Three-photon Rabi model with a Stark term and a Kerr term: bounds on ⟨a†a⟩

A doublet (σz = ±1, σ₊ = σ₋† = |↑⟩⟨↓|) couples to an untruncated oscillator a. In units of a's quantum,
H = a†a + 0.1σz + 0.5σz a†a + 0.5a†²a² + 0.05(a³ + a†³)(σ₊ + σ₋).
Enclose ⟨a†a⟩ in the lowest of the states that H connects to |0,↓⟩ (no quanta).

Bounds are rounded outwards (lower ones down, upper ones up), and pivots are rounded down. Widths come from the printed numbers.

a³σ₊ annihilates |0,↓⟩, and a†³σ₊ and a†³σ₋ alternately generate |0,↓⟩, |3,↑⟩, |6,↓⟩, |9,↑⟩, |12,↓⟩, …. In this chain d(n) = ⟨n|H|n⟩ and β(n) = ⟨n−1|H|n⟩², counting sites from 0.
|6j,↓⟩: d(2j) = 6j − 0.1 − 0.5(6j) + 0.5(6j)(6j−1) = 18j² − 0.1, β(2j) = 0.0025(6j)(6j−1)(6j−2).
|6j+3,↑⟩: d(2j+1) = (6j+3) + 0.1 + 0.5(6j+3) + 0.5(6j+3)(6j+2) = 18j² + 24j + 7.6, β(2j+1) = 0.0025(6j+3)(6j+2)(6j+1).
Thus d = −0.1, 7.6, 17.9, 49.6, 71.9, 127.6, 161.9, 241.6, … and β = 0, 0.015, 0.3, 1.26, 3.3, 6.825, 12.24, 19.95, ….

The lowest state is a trial state for H + εa†a, whose lowest level therefore obeys E(ε) ≤ E(0) + ε⟨a†a⟩. So E(0) is needed from above, and E(±ε) from below. The state ψ = (50, −1) has Σψ² = 2501 and Σdψ² = −250 + 7.6 = −242.4, and the links subtract 2(50√0.015) ≥ 12.24, so ⟨H⟩ ≤ (−242.4 − 12.24)/2501 ≤ −0.1018. Its own value of a†a, (3)/2501 ≈ 0.00120, is no bound.

For ε = 0.05, d(2j) = 18j² + 0.3j − 0.1 and d(2j+1) = 18j² + 24.3j + 7.75. For any weight q > 0, a link can lower the energy by at most qψ(n)² + (β/q)ψ(n−1)², by a completed square. So H ≥ diag R, with R(n) = d(n) − q(n) − β(n+1)/q(n+1) and q(0) = 0. The weights q(2j) = 0.5(6j)(6j−1) and q(2j+1) = 0.5(6j+3)(6j+2) give
R(2j) = 18j² + 0.3j − 0.1 − 0.5(6j)(6j−1) − 0.005(6j+1) = 3.27j − 0.105,
R(2j+1) = 18j² + 24.3j + 7.75 − 0.5(6j+3)(6j+2) − 0.005(6j+4) = 9.27j + 4.73.
Beyond site 3, R(n) ≥ R(4) = 6.435 ≥ x = −0.1021, so there the pivots of H − x, eliminated inwards by p(n) = d(n) − x − β(n+1)/p(n+1), are at least q(n). From q(4) = 66, rounding down:
p(3): 50.1521 − 3.3/66 → 50.1021
p(2): 18.3021 − 1.26/50.1021 → 18.2769
p(1): 7.8521 − 0.3/18.2769 → 7.8356
p(0): 0.0021 − 0.015/7.8356 → 0.0001
All are positive, so E(0.05) ≥ −0.1021.

For ε = −0.05, d(2j) = 18j² − 0.3j − 0.1 and d(2j+1) = 18j² + 23.7j + 7.45. The same q gives R(2j) = 2.67j − 0.105 and R(2j+1) = 8.67j + 4.43. Beyond site 3, R(n) ≥ R(4) = 5.235 ≥ x = −0.1021, and from q(4) = 66:
p(3): 49.2521 − 3.3/66 → 49.2021
p(2): 17.7021 − 1.26/49.2021 → 17.6764
p(1): 7.5521 − 0.3/17.6764 → 7.5351
p(0): 0.0021 − 0.015/7.5351 → 0.0001
So E(−0.05) ≥ −0.1021.

Hence ⟨a†a⟩ ≥ (−0.1021 + 0.1018)/0.05 = −0.006 (which is trivial) and ⟨a†a⟩ ≤ (−0.1018 + 0.1021)/0.05 = 0.006. With more digits in the energies, and ⟨a†a⟩ ≈ 7.63e-4 as the scale:
last site kept | ε | lower | upper | width/⟨a†a⟩
1 | ±0.1 | 0.00068 | 0.00085 | 0.22
1 | ±0.01 | 0.0002 | 0.0013 | 1.4
1 | ±0.001 | −0.005 | 0.006 | 14
3 | ±0.1 | 0.000734 | 0.000795 | 0.080
3 | ±0.01 | 0.0007601 | 0.0007662 | 0.0080
3 | ±0.001 | 0.00076270 | 0.00076350 | 0.0010
5 | ±0.1 | 0.000734 | 0.000795 | 0.080
5 | ±0.01 | 0.0007601 | 0.0007662 | 0.0080
5 | ±0.001 | 0.00076270 | 0.00076350 | 0.0010

The curvature −E″(0) ≈ 6.0e-4 adds about 6.0e-4|ε| to the width at small ε, while errors in the energies are divided by |ε|. From the row with last site 5 and ε = ±0.001, 0.00076270 ≤ ⟨a†a⟩ ≤ 0.00076350.